Testing a local energy checked on a grid for a well between two plateaus

(a) A particle on the line has H = −d²/dx² + V with V = 12 tanh⁴x − (1/4) tanh x (ħ²/2m = 1). E₀ is its lowest energy. Put t = tanh x ∈ (−1, 1), so that t′ = 1 − t² and V = 12t⁴ − t/4, which tends to 49/4 on the left and 47/4 on the right. Let C be the least value of Hξ/ξ at t = −1/2, 0 and 1/2, where ξ > 0 has −ξ′/ξ = 26t³/3 + 7t/3. Prove or refute the claim E₀ ≥ C.
(b) A particle on the line has H = −d²/dx² + V with V = 12 tanh⁴x − 4 tanh x (ħ²/2m = 1). Put t = tanh x ∈ (−1, 1), so that t′ = 1 − t² and V = 12t⁴ − 4t, which tends to 16 on the left and 8 on the right. Let C be the least value of Hξ/ξ at t = −1/2, 0 and 1/2, where ξ > 0 has −ξ′/ξ = 2t². The rest is as in (a).
(c) A particle on the line has H = −d²/dx² + V with V = 12 tanh⁴x − 9 tanh x (ħ²/2m = 1). Put t = tanh x ∈ (−1, 1), so that t′ = 1 − t² and V = 12t⁴ − 9t, which tends to 21 on the left and 3 on the right. Let C be the least value of Hξ/ξ at t = −1/2, 0 and 1/2, where ξ > 0 has −ξ′/ξ = 6t² − 1/2. The rest is as in (a).

Bounds are rounded outwards (lower ones down, upper ones up), and in the proof C is rounded towards E₀. Gaps and percentages come from the rounded numbers as printed.

(a) The local energy is 12t⁴ − t/4 + (−26t⁴ + 71t²/3 + 7/3) − (676t⁶/9 + 364t⁴/9 + 49t²/9) = −676t⁶/9 − 490t⁴/9 + 164t²/9 − t/4 + 7/3, with the values
  t = −1/2: −169/144 − 245/72 + 41/9 + 1/8 + 7/3 = 39/16
  t = 0: 7/3
  t = 1/2: −169/144 − 245/72 + 41/9 − 1/8 + 7/3 = 35/16
so C = 35/16 > 2.187. But as t → 1 it tends to −676/9 − 490/9 + 164/9 − 1/4 + 7/3 = −437/4, which is lower, so Barta's inequality with ξ does not give C.

Take ψ = φ = (sech x)^(5/2), so that ψ′/φ = −5t/2. Averaging over the normalized φ², (n + 5)⟨tⁿ⁺¹⟩ = n⟨tⁿ⁻¹⟩, so ⟨t⟩ = 0, ⟨t²⟩ = 1/6 and ⟨t⁴⟩ = 1/16. Then
  kinetic = ⟨25t²/4⟩ = 25/24
  potential = ⟨12t⁴ − t/4⟩ = 3/4
and E₀ ≤ 25/24 + 3/4 = 43/24 < 1.792. That is less than C, so the claim is false.

A valid lower bound. For real W(x), integrating ‖ψ′ + Wψ‖² by parts gives H = A†A + U, with A = d/dx + W and U = V + W′ − W². As A†A ≥ 0, E₀ ≥ inf U, and a number lies under U if the difference can be written with no negative term. With W = bt³ + at, U = −b²t⁶ + (−2ab − 3b + 12)t⁴ + (−a² − a + 3b)t² − t/4 + a, and inf U is largest near a = 1.72 and b = 1.46. For W = 11t³/8 + 7t/4,
  W′ = −33t⁴/8 + 19t²/8 + 7/4 and W² = 121t⁶/64 + 77t⁴/16 + 49t²/16
  U = −121t⁶/64 + 49t⁴/16 − 11t²/16 − t/4 + 7/4
  U − 19/12 = (t − 1/2)²[(t + 1/2)²[(121/64)(t + 1)(1 − t) + 29/128] + 7407/199168] + (180075/398336)(t − 173/735)² ≥ 0
so E₀ ≥ 19/12 > 1.583.

So 1.583 ≤ E₀ ≤ 1.792, a gap of 12% of the zero-point energy (1.80). Numerically (uncertified) E₀ ≈ 1.7682. On the same scale the lower bound misses it by 10%, and the upper by 1.3%. C = 2.1875 lies above the numerical E₀ by 23% of that scale.

(b) The local energy is 12t⁴ − 4t + (4t − 4t³) − 4t⁴ = 8t⁴ − 4t³, with the values
  t = −1/2: 1/2 + 1/2 = 1
  t = 0: 0
  t = 1/2: 1/2 − 1/2 = 0
so C = 0. But at t = 1/3 it is 8/81 − 4/27 = −4/81, which is lower, so Barta's inequality with ξ does not give C.

With W = kt³ + bt + a, U = −k²t⁶ + (−2bk − 3k + 12)t⁴ − 2akt³ + (−b² − b + 3k)t² − (2ab + 4)t + b − a², and inf U is largest near a = −0.831, b = 1.96 and k = 1.12. For W = 4t³/3 + 5t/3 − 2/3,
  W′ = −4t⁴ + 7t²/3 + 5/3 and W² = 16t⁶/9 + 40t⁴/9 − 16t³/9 + 25t²/9 − 20t/9 + 4/9
  U = −16t⁶/9 + 32t⁴/9 + 16t³/9 − 4t²/9 − 16t/9 + 11/9
  U − 1/2 = (t − 1/2)²[(t + 1)[(16/9)(t + 1/2)²(1 − t) + (8t/9 + 16/9)] + 2/3] + 5t²/9 ≥ 0
so E₀ ≥ 1/2 = 0.5. That exceeds C, so the claim is true here.

Upper bound. The mean energy of any trial state is at least E₀. Take ψ = φ = e^x·sech³x, so that ψ′/φ = 1 − 3t. Averaging over the normalized φ², (n + 6)⟨tⁿ⁺¹⟩ = n⟨tⁿ⁻¹⟩ + 2⟨tⁿ⟩, so ⟨t⟩ = 1/3, ⟨t²⟩ = 5/21 and ⟨t⁴⟩ = 1/9. Then
  kinetic = ⟨9t² − 6t + 1⟩ = 15/7 − 2 + 1 = 8/7
  potential = ⟨12t⁴ − 4t⟩ = 4/3 − 4/3 = 0
and E₀ ≤ 8/7 < 1.143.

So 0.500 ≤ E₀ ≤ 1.143, a gap of 27% of the zero-point energy (2.41). Numerically (uncertified) E₀ ≈ 1.0968. On the same scale the lower bound misses it by 25%, and the upper by 1.9%. C = 0 lies below the numerical E₀ by 46% of that scale.

(c) The local energy is 12t⁴ − 9t + (12t − 12t³) − (36t⁴ − 6t² + 1/4) = −24t⁴ − 12t³ + 6t² + 3t − 1/4, with the values
  t = −1/2: −3/2 + 3/2 + 3/2 − 3/2 − 1/4 = −1/4
  t = 0: −1/4
  t = 1/2: −3/2 − 3/2 + 3/2 + 3/2 − 1/4 = −1/4
so C = −1/4 = −0.25. But as t → 1 it tends to −24 − 12 + 6 + 3 − 1/4 = −109/4, which is lower, so Barta's inequality with ξ does not give C.

Take ψ = φ = e^(2x) (sech x)^(7/2), so that ψ′/φ = 2 − 7t/2. Averaging over the normalized φ², (n + 7)⟨tⁿ⁺¹⟩ = n⟨tⁿ⁻¹⟩ + 4⟨tⁿ⟩, so ⟨t⟩ = 4/7, ⟨t²⟩ = 23/56 and ⟨t⁴⟩ = 83/336. Then
  kinetic = ⟨49t²/4 − 14t + 4⟩ = 161/32 − 8 + 4 = 33/32
  potential = ⟨12t⁴ − 9t⟩ = 83/28 − 36/7 = −61/28
and E₀ ≤ 33/32 − 61/28 = −257/224 < −1.147. That is less than C, so the claim is false.

A valid lower bound. With W = kt² + bt + a, U = (12 − k²)t⁴ − (2bk + 2k)t³ − (2ak + b² + b)t² + (−2ab + 2k − 9)t + b − a², and inf U is largest near a = −1.57, b = 1.17 and k = 2.39. For W = 5t²/2 + t − 3/2,
  W′ = −5t³ − t² + 5t + 1 and W² = 25t⁴/4 + 5t³ − 13t²/2 − 3t + 9/4
  U = 23t⁴/4 − 10t³ + 11t²/2 − t − 5/4
  U + 21/16 = 23t⁴/4 − 10t³ + 11t²/2 − t + 1/16 = (23/4)(t² − 20t/23 + 1/10)² + t²/460 + 1/200 ≥ 0
so E₀ ≥ −21/16 > −1.313.

So −1.313 ≤ E₀ ≤ −1.147, a gap of 6.2% of the zero-point energy (2.67). Numerically (uncertified) E₀ ≈ −1.1903. On the same scale the lower bound misses it by 4.6%, and the upper by 1.6%. C = −0.25 lies above the numerical E₀ by 35% of that scale.